23 particles with the Gaussian core exp(−2r²) in a periodic 3D cell

23 identical classical particles lie in a periodic cell of volume 23, which is a 2 : 2 : 1 box. They and their images interact by v(r) = exp(−2r²). Enclose e₀, the least value of the energy per particle e.

Bounds, including those on the frustration, are rounded outwards (lower ones down, upper ones up). Gaps come from the printed bounds.

The edges are 3.583, 3.583, 1.792, and the wave exp(2πik·x) with indices (n₁ n₂ n₃) has k² = q/12.838, where q = n₁² + n₂² + 4n₃². Take Ewald's split v = s + w with w = v and s = 0, as this Gaussian is wide, and let a hat denote the Fourier transform. Then e = b + ½ Σ s(r) + ½ Σ m ŵ(k). The first sum is over a particle's partners and images, averaged over particles, and the second over k ≠ 0, with m = |Σ exp(2πik·x)|²/529. The constant is b = [ŵ(0) − w(0)]/2 = 0.4843506. Both sums are nonnegative, so e₀ ≥ 0.4843.

A Bravais lattice fits if its reciprocal basis has integer indices with determinant ±23. The best found are:
basis | q | first three r (partners) | ½ Σ m ŵ | e, at most
(3 −2 0) (1 3 −1) (3 2 1) | 13, 14, 17 | 1.025 (2), 1.09 (2), 1.126 (2) | 0.029309 | 0.513660
(0 3 1) (1 −3 1) (4 −1 0) | 13, 14, 17 | 0.976 (2), 1.071 (2), 1.134 (2) | 0.03123 | 0.51559
(2 2 1) (3 1 −1) (3 −2 1) | 12, 14, 17 | 0.96 (2), 1.01 (2), 1.179 (2) | 0.0364 | 0.5208
(3 0 1) (2 3 0) (1 −1 −2) | 13, 13, 18 | 0.898 (2), 1.126 (2), 1.189 (2) | 0.0385 | 0.5229
The best of 304 numerical descents is lower by 0.000683. A particle's nearest partners average 0.43 at 0.97–0.98, 1.83 at 1.00–1.04, 0.17 at 1.05, 8 at 1.08–1.22, 0.7 at 1.24–1.26 and 0.17 at 1.28, and its verified energy gives e₀ ≤ 0.512977.

Following Delsarte and Yudin, move a function g(x) = Σ g_k cos(2πk·x)/23 from the first sum to the second. Both stay nonnegative if g lies below s summed over images and g_k ≥ −ŵ(k), and the bound rises by [g₀ − g(0)]/2. Linear programs find g, and Taylor bounds on boxes prove the inequality. Gaps are relative to the 0.0286 between b and the upper bound. Unused waves have g_k = 0, so their ½ Σ m ŵ is dropped, which is listed for the best trial on the same scale. The relaxed (dual) optimum can give an unused wave an impossible m ≤ −0.002, and the first with k² < 5.5 is named.
q up to | waves | lower bound | gap | dropped | violated | seconds
4 | 14 | no gain | – | 99% | m(2 2 1) = −0.017 | 0.06
9 | 70 | no gain | – | 98% | m(3 3 0) = −0.0058 | 0.07
14 | 118 | 0.4878 | 88% | 39% | m(3 3 0) = −0.061 | 0.4
30 | 364 | 0.50738 | 20% | under 0.1% | m(4 1 2) = −0.052 | 0.7
46 | 686 | 0.50797 | 18% | under 0.1% | m(7 1 0) = −0.012 | 2.0
62 | 1030 | 0.507985 | 17% | under 0.1% | m(5 2 3) = −0.039 | 2.1
So 0.507985 ≤ e₀ ≤ 0.512977.

Some waves of the best certificate, with m averaged over those related by symmetry (uncertified; 0 means zero within the solvers' tolerance):
indices | number | q | k | ŵ | ŵ + g_k | m, relaxed | m, trial
(1 0 0) | 4 | 1 | 0.279 | 1.34 | 1.21 | 0 | 5×10⁻⁵
(1 1 0) | 4 | 2 | 0.395 | 0.913 | 0.806 | 0 | 3×10⁻⁶
(0 0 1) | 2 | 4 | 0.558 | 0.423 | 0.347 | 0 | 1×10⁻⁷
(2 1 1) | 16 | 9 | 0.837 | 0.0619 | 0.0324 | 0 | 0.0002
(3 0 0) | 4 | 9 | 0.837 | 0.0619 | 0.0340 | 0 | 0.0001
(3 1 0) | 8 | 10 | 0.883 | 0.0422 | 0.0198 | 0 | 0.0053
(2 2 1) | 8 | 12 | 0.967 | 0.0195 | 0.00445 | 0 | 0.013
(3 0 1) | 8 | 13 | 1.006 | 0.0133 | 0.0013 | 0 | 0.016
(3 2 0) | 8 | 13 | 1.006 | 0.0133 | 0.0025 | 0 | 0.0032
(3 1 1) | 16 | 14 | 1.044 | 0.00906 | 0 | 0.10 | 0.20
(0 0 2) | 2 | 16 | 1.116 | 0.00420 | 0 | 0.53 | 0.40
(4 0 0) | 4 | 16 | 1.116 | 0.00420 | 0 | 0.33 | 0.018
(1 0 2) | 8 | 17 | 1.151 | 0.00286 | 7.8×10⁻⁵ | 0 | 0.067
(3 2 1) | 16 | 17 | 1.151 | 0.00286 | 0 | 0.38 | 0.22
(4 1 0) | 8 | 17 | 1.151 | 0.00286 | 0 | 0.044 | 0.22
(1 1 2) | 8 | 18 | 1.184 | 0.00195 | 0 | 0.14 | 0.041
(3 3 0) | 4 | 18 | 1.184 | 0.00195 | 0 | 0.092 | 0.0002
(2 0 2) | 8 | 20 | 1.248 | 0.000903 | 6.2×10⁻⁵ | 0 | 0.055
(4 0 1) | 8 | 20 | 1.248 | 0.000903 | 0 | 0.095 | 0.0078
(4 2 0) | 8 | 20 | 1.248 | 0.000903 | 0.00048 | 0 | 0.0077
Over all waves, and from unrounded values, the trial's ½ Σ (ŵ + g_k) m is 50% of the gap, with 8% from (3 1 0), and its pairs' s − g is the rest.

The infinite bcc crystal has e = 0.5079314. This cell provably frustrates it, by between 5.3×10⁻⁵ and 0.0051 per particle.